Quantum Max Cut on a 3-regular graph with 8 vertices and 12 edges, with weights

On 8 qubits, hᵢⱼ = (1 − SWAPᵢⱼ)/2 projects on a singlet. Bound the top eigenvalue λ of Σ w hᵢⱼ over the 12 edges:
w = 3 on 1–3, 2–3
w = 2 on 1–2, 4–5, 4–7, 5–6, 5–8, 6–7, 7–8
w = 1 on 1–8, 2–6, 3–4

Bounds are rounded outwards (lower ones down, upper ones up). Percentages come from the printed bounds, and the share of λ that the matching achieves is rounded down.

Any state's score bounds λ from below. A maximum cut, {1,2,5,7} | {3,4,6,8}, misses 1–2, 3–4, and scores 20/2 as a product state. Singlets on the matching 1–3, 2–6, 4–7, 5–8 leave 1/4 on the other edges, and score 8 + 15/4 = 11.75.

From above, a star of d edges has Σh ≤ (d+1)/2, so the positive parts of 2⟨h⟩ − 1 form a fractional matching. Its dual, yᵢ + yⱼ ≥ w with y = 2 on {3,5,7} and 1 on {1,2} (0 elsewhere), gives λ ≤ (23 + 8)/2 = 15.5.

Squares of Hermitian operators are nonnegative, and expand by h² = h and {hᵢⱼ, hᵢₖ} = (hᵢⱼ + hᵢₖ − hⱼₖ)/2. Images are under the 4 symmetries generated by (1 2)(6 8) and (5 7).
  (5 − 3(h₁₃ + h₂₃) − h₃₄)² = 25 − 15(h₁₃ + h₂₃) − 6h₃₄ − 4.5h₁₂ − 1.5(h₁₄ + h₂₄), weight 28
  (7 − 2h₃₄ − 4(h₄₅ + h₄₇))² = 49 − 16h₃₄ − 28(h₄₅ + h₄₇) − 4(h₃₅ + h₃₇) − 8h₅₇, weight 8
  (7 − 4h₄₅ − 3(h₅₆ + h₅₈))² = 49 − 28h₄₅ − 22.5(h₅₆ + h₅₈) − 6(h₄₆ + h₄₈) − 4.5h₆₈, weight 13, 2 images
  (2 − (h₁₈ + h₅₈ + h₇₈))² = 4 − 2(h₁₈ + h₅₈ + h₇₈) − 0.5(h₁₅ + h₁₇ + h₅₇), weight 147, 2 images
  (3 − 2(h₁₂ + h₁₃ + h₂₃))² = 9 − 6(h₁₂ + h₁₃ + h₂₃), weight 77
The weighted sum is ≥ 0, with constant 28×25 + 8×49 + 2×13×49 + 2×147×4 + 77×9 = 4235. Dropping non-edges, each coefficient of −h should reach 294w:
  1–2: 28×4.5 + 77×6 = 588
  1–3, 2–3: 28×15 + 77×6 = 882
  1–8, 2–6: 147×2 = 294
  3–4: 28×6 + 8×16 = 296
  4–5, 4–7: 8×28 + 13×28 = 588
  5–6, 5–8, 6–7, 7–8: 13×22.5 + 147×2 = 586.5, short by 1.5 each
Since h ≤ 1, λ ≤ (4235 + 6)/294 < 14.4252.

Diagonalization certifies 13.78340 ≤ λ ≤ 13.78341. Measured from the lower end, the stars are 12% off and these squares 4.7%. At level k of a hierarchy, a semidefinite program finds the best sum of squares of degree-k polynomials in Paulis or swaps:
  Pauli level 1 (14 moments): λ ≤ 18.5156, 34% off
  swap level 1 (89 moments): λ ≤ 13.8195, 0.26% off
  Pauli level 2 (89 moments): λ ≤ 13.7871, 0.027% off
  swap level 1 plus products of two edges (190 moments, 0.1 s): λ ≤ 13.78341, <0.001% off

Uncertified ⟨h⟩ at swap level 1 (in brackets, the top eigenstate), for one edge of each symmetry class: 0.02 (0.01) on 1–2, 0.74 (0.74) on 1–3, 0.62 (0.61) on 1–8, 0.20 (0.16) on 3–4, 0.71 (0.72) on 4–5, 0.63 (0.63) on 5–6. The relaxation puts 4.023 on the 10 pairs within {4…8}, where a total spin ≥ 1/2 allows (5 − 1)(5 + 3)/8 = 4. That constraint alone gives 13.8046, closing 41% of the gap.

Total spin 4 scores 0. For each lower total spin S, the top eigenvalue, and its bound from swap level 1 with ⟨hS²⟩ = S(S+1)⟨h⟩ imposed:
  S = 3, irrep [7,1], dimension 8 − 1 = 7: x/2 ≈ 5.236, where x² − 12x + 16 = 0; bound 5.509
  S = 2, irrep [6,2], dimension 28 − 8 = 20: 10.138; bound 10.326
  S = 1, irrep [5,3], dimension 56 − 28 = 28: 13.190; bound 13.249
  S = 0, irrep [4,4], dimension 70 − 56 = 14: 13.783; bound 13.794
Only S = 0 has a bound reaching λ.

By the printed squares alone, the matching achieves 11.75/14.4252 ≥ 81.4% of λ.